Heat-bath dynamics of an Ising chain with second-neighbour coupling

Each site of an infinite chain has a spin + or −. A configuration's weight has a factor 3/2 for each pair of equal neighbours, 2/3 for each equal pair at distance 2 and 4 for each + spin. At rate 1 each site is redrawn given all the others. Bound the generator's gap Δ in equilibrium.

All bounds are rounded outwards (lower ones down, upper ones up), and net rates are rounded down. The percentage width comes from the printed bounds, as does the percentage after “at least”, which is rounded down.

Minus the generator is H = Σhᵢ, with projectors hᵢ = 1 − (conditional average over site i). In each context, with a dot for that site, the odds of +:− are
4:1 in ++·++ ++·−− +−·+− −+·−+ −−·++ −−·−−
9:1 in ++·+− −+·++ −+·−− −−·+−
16:9 in ++·−+ +−·++ +−·−− −−·−+
64:81 in +−·−+
81:4 in −+·+−

Path coupling gives Δ ≥ κ if a one-site difference between two copies always heals faster, by κ, than it spreads. It spreads to a neighbour at the difference of that neighbour's two flip rates. The worst contexts, one for each net rate:
context | healing rate | spreading rates at offsets −2,−1,1,2 | net
++−−·++−+ | 1 | 4/25, 144/725, 9/170, 4/25 | 0.428
++++·+−−+ | 1 | 1/10, 4/25, 4/25, 4/25 | 21/50
++−+·+−++ | 1 | 1/10, 144/725, 144/725, 1/10 | 292/725
++−+·+−−+ | 1 | 1/10, 144/725, 4/25, 4/25 | 0.381
++−−·−−++ | 1 | 4/25, 4/25, 4/25, 4/25 | 9/25
So Δ ≥ 9/25. Taking each rate at its worst over all contexts, as Dobrushin does, leaves only 1 − 144/725 − 144/725 − 144/725 − 144/725 = 149/725.

On 2 free sites (in parentheses) between fixed ones, the slowest blocks of H are
++(++,+−,−+,−−)++ (and 1 more with this spectrum): [[10,−5,−5,0], [−20,29,0,−9], [−20,0,29,−9], [0,−16,−16,32]]/25, eigenvalues 0, 21/25, 29/25, 2
++(++,+−,−+,−−)+− (and 5 more with this spectrum): [[15,−5,−10,0], [−45,63,0,−18], [−40,0,50,−10], [0,−32,−40,72]]/50, characteristic polynomial x(x − 2)(125x² − 250x + 123), eigenvalues 0, (25 − √10)/25, (25 + √10)/25, 2
++(++,+−,−+,−−)−+ (and 1 more with this spectrum): [[667,−522,−145,0], [−928,1218,0,−290], [−1305,0,2115,−810], [0,−1160,−640,1800]]/1450, characteristic polynomial x(x − 2)(3625x² − 7250x + 3553), eigenvalues 0, 0.859, 1.14, 2
+−(++,+−,−+,−−)+− (and 1 more with this spectrum): eigenvalues 0, 0.897, 1.10, 2
−+(++,+−,−+,−−)+− (and 1 more with this spectrum): [[2,−1,−1,0], [−9,11,0,−2], [−9,0,11,−2], [0,−8,−8,16]]/10, eigenvalues 0, 9/10, 11/10, 2

On 3 free sites, the slowest blocks of H are
++(+++,++−,+−+,+−−,−++,−+−,−−+,−−−)++: [[870,−290,−290,0,−290,0,0,0], [−1160,1827,0,−522,0,−145,0,0], [−1160,0,2204,−522,0,0,−522,0], [0,−928,−928,2146,0,0,0,−290], [−1160,0,0,0,1827,−145,−522,0], [0,−1305,0,0,−1305,3420,0,−810], [0,0,−928,0,−928,0,2146,−290], [0,0,0,−1160,0,−640,−1160,2960]]/1450, eigenvalues 0, 0.833, 0.878, 1.29, 1.86, …
++(+++,++−,+−+,+−−,−++,−+−,−−+,−−−)+− (and 1 more with this spectrum): eigenvalues 0, 0.838, 0.913, 1.25, 1.86, …
+−(+++,++−,+−+,+−−,−++,−+−,−−+,−−−)−+: eigenvalues 0, 0.836, 0.906, 1.25, 1.81, …

A short certificate, checked exactly, is M = 0.5{h₁,h₂} + 0.5{h₂,h₃} + {h₁,h₃} + ΣᵢΣ_P aᵢ(P) Pᵢ ≥ 0, where h = ΣP, with one projector P for each context:
context | a₁, a₂, a₃ | 1 − Σa
++·++ | 0.1, 0.08, 0.13 | 0.69
++·+− | 0.16, 0.08, 0.07 | 0.69
++·−+ | 0.13, 0.04, 0.14 | 0.69
++·−− | 0.15, 0.05, 0.11 | 0.69
+−·++ | 0.15, 0.04, 0.12 | 0.69
+−·+−, +−·−−, −−·−− | 0.2, 0, 0.11 | 0.69
+−·−+ | 0.15, 0, 0.16 | 0.69
−+·++ | 0.05, 0.1, 0.16 | 0.69
−+·+− | 0.12, 0.1, 0.09 | 0.69
−+·−+, −−·−+ | 0.1, −0.05, 0.26 | 0.69
−+·−− | 0.1, 0, 0.21 | 0.69
−−·++ | 0.1, 0.05, 0.16 | 0.69
−−·+− | 0.2, 0.02, 0.09 | 0.69
The anticommutators have total weight 1 at each distance up to 2, as in H², and farther terms commute and have products ≥ 0. So the translates of M add up to at most H² − 0.69H, and Δ ≥ 0.69.

The transfer matrix on ++, +−, −+, −− is [[24,6,0,0], [0,0,16,9], [36,4,0,0], [0,0,24,6]]/6. From 9x⁴ − 45x³ + 20x² − 100x − 100 = 0 its top eigenvalue is 5.078, with left vector (1, 0.2205, 0.1797, 0.08111) and right (1, 1.078, 1.323, 1.298). Unrounded, these give P(+++) = 0.4983, P(++−) = 0.1343, P(+−+) = 0.0969, P(+−−) = 0.0535, P(−++) = 0.1343, P(−+−) = 0.0161, P(−−+) = 0.0535, P(−−−) = 0.0131.

Upper bounds. A test function Σₓe^(ikx)uₓ gives Δ ≤ f/S, its Dirichlet form over its variance, per site. Below, [w] is 1 where the string w occurs and 0 elsewhere. For u = spin at k = π/3, f sums probability × rate × |change|² over one direction of each move that contributes: ++(−→+)++ 0.07730 × 4/5 × 4; ++(−→+)+− 0.009259 × 9/10 × 4; ++(−→+)−+ 0.03835 × 16/25 × 4; ++(−→+)−− 0.009404 × 4/5 × 4; −+(−→+)++ 0.009259 × 9/10 × 4; −+(−→+)+− 0.001109 × 81/85 × 4; −+(−→+)−+ 0.004594 × 4/5 × 4; −+(−→+)−− 0.001127 × 9/10 × 4; +−(−→+)++ 0.03835 × 16/25 × 4; +−(−→+)+− 0.004594 × 4/5 × 4; +−(−→+)−+ 0.008457 × 64/145 × 4; +−(−→+)−− 0.002074 × 16/25 × 4; −−(−→+)++ 0.009404 × 4/5 × 4; −−(−→+)+− 0.001127 × 9/10 × 4; −−(−→+)−+ 0.002074 × 16/25 × 4; −−(−→+)−− 0.0005085 × 4/5 × 4. S is the Fourier sum of the covariances at all distances, and both come from unrounded values. The best few distinct bounds from each length of string, with k the best multiple of π/2 or π/3 for each u:
u | mean | covariance at distance 0, 1, … | k | S | f | Δ ≤
spin | 0.566 | 0.680, 0.0780, −0.0715 | π/3 | 0.861 | 0.639 | 0.743
[++] | 0.633 | 0.232, 0.0981, −0.00769 | π/3 | 0.368 | 0.312 | 0.848
[+−] | 0.150 | 0.128, −0.0226, −0.0123 | π/2 | 0.156 | 0.160 | 1.03
[+++] | 0.498 | 0.250, 0.144, 0.0609 | π/3 | 0.353 | 0.363 | 1.03
[++−] | 0.134 | 0.116, −0.0180, −0.0180 | π/2 | 0.157 | 0.170 | 1.09
[++++] | 0.393 | 0.238, 0.155, 0.0895, 0.0378 | 0 | 0.787 | 0.918 | 1.17
Optimizing u on 3, 4, 5, 7, 9 sites (4, 8, 16, 64, 256 parameters, 0.6 s) gives Δ ≤ 0.7240, 0.7235, 0.7233, 0.7233, 0.7233 at k = 19π/48.

Lower bounds. Let εₘ be the least nonzero level of m consecutive terms with the worst fixed boundary. Terms more than 2 apart commute, so their products are ≥ 0, and ‖h‖ ≤ 1. Squaring the block and adding its translates, as Knabe did, then gives Δ ≥ (mεₘ − 2²)/(m − 2). Gosset and Mozgunov's weights j(m + 1 − j) on the terms give (225/196)(ε₈ − 8/15) at m = 8. More flexibly, a semidefinite program makes Σᵢⱼhᵢhⱼ/(m − |i − j|) − γΣhᵢ/m + Y⊗1 − 1⊗Y ≥ 0 on the block, where Y acts on the excited states of m − 1 terms, within each class of strings that they connect. Over all translates Y cancels and only distant products are missing, so H² ≥ γH and Δ ≥ γ.
m | largest matrix | εₘ ≥ | that boundary | Knabe | Gosset–Mozgunov | unknowns in Y | γ | seconds
3 | 8 | 0.8330 | ++…++ | none | none | 96 | 0.710 | 0.08
4 | 16 | 0.7846 | ++…−+ | none | none | 448 | 0.7184 | 0.2
5 | 32 | 0.7737 | ++…++ | none | none | 1920 | 0.7219 | 2
6 | 64 | 0.7626 | +−…−+ | 0.1439 | none | – | not run | 0.05
7 | 128 | 0.7554 | ++…++ | 0.257 | 0.134 | – | not run | 0.1
8 | 256 | 0.7545 | ++…++ | 0.339 | 0.253 | – | not run | 0.6

What mattered at m = 5. Each version of that inequality is limited by a worst block state (uncertified), whose products at distance 0, 1, … add up to about the best γ, in units of its energy. With Y = 0 it has 13, 37, ≈0, 37, 13% of its energy on successive terms, whereas Y forces equal shares.
version | % of its energy in the leading contexts | products by distance | γ
Y = 0 | ++·++: 47, ++·−+: 17, +−·++: 17, ++·+−: 3, the rest: 16 | 1.000, −0.162, −0.160, 0.0004, ≈0 | 0.678
no products beyond distance 2 | ++·++: 37, ++·−+: 15, +−·++: 15, ++·+−: 6, the rest: 27 | 1.000, −0.089, −0.198 | 0.712
full | ++·++: 38, ++·−+: 15, +−·++: 15, ++·+−: 5, the rest: 27 | 1.000, −0.084, −0.195, 0.001, 0.0003 | 0.7219

So 0.7219 ≤ Δ ≤ 0.7233, a width of 0.19% of the upper bound. The level ε₈ exceeds Δ by at least 4.3%.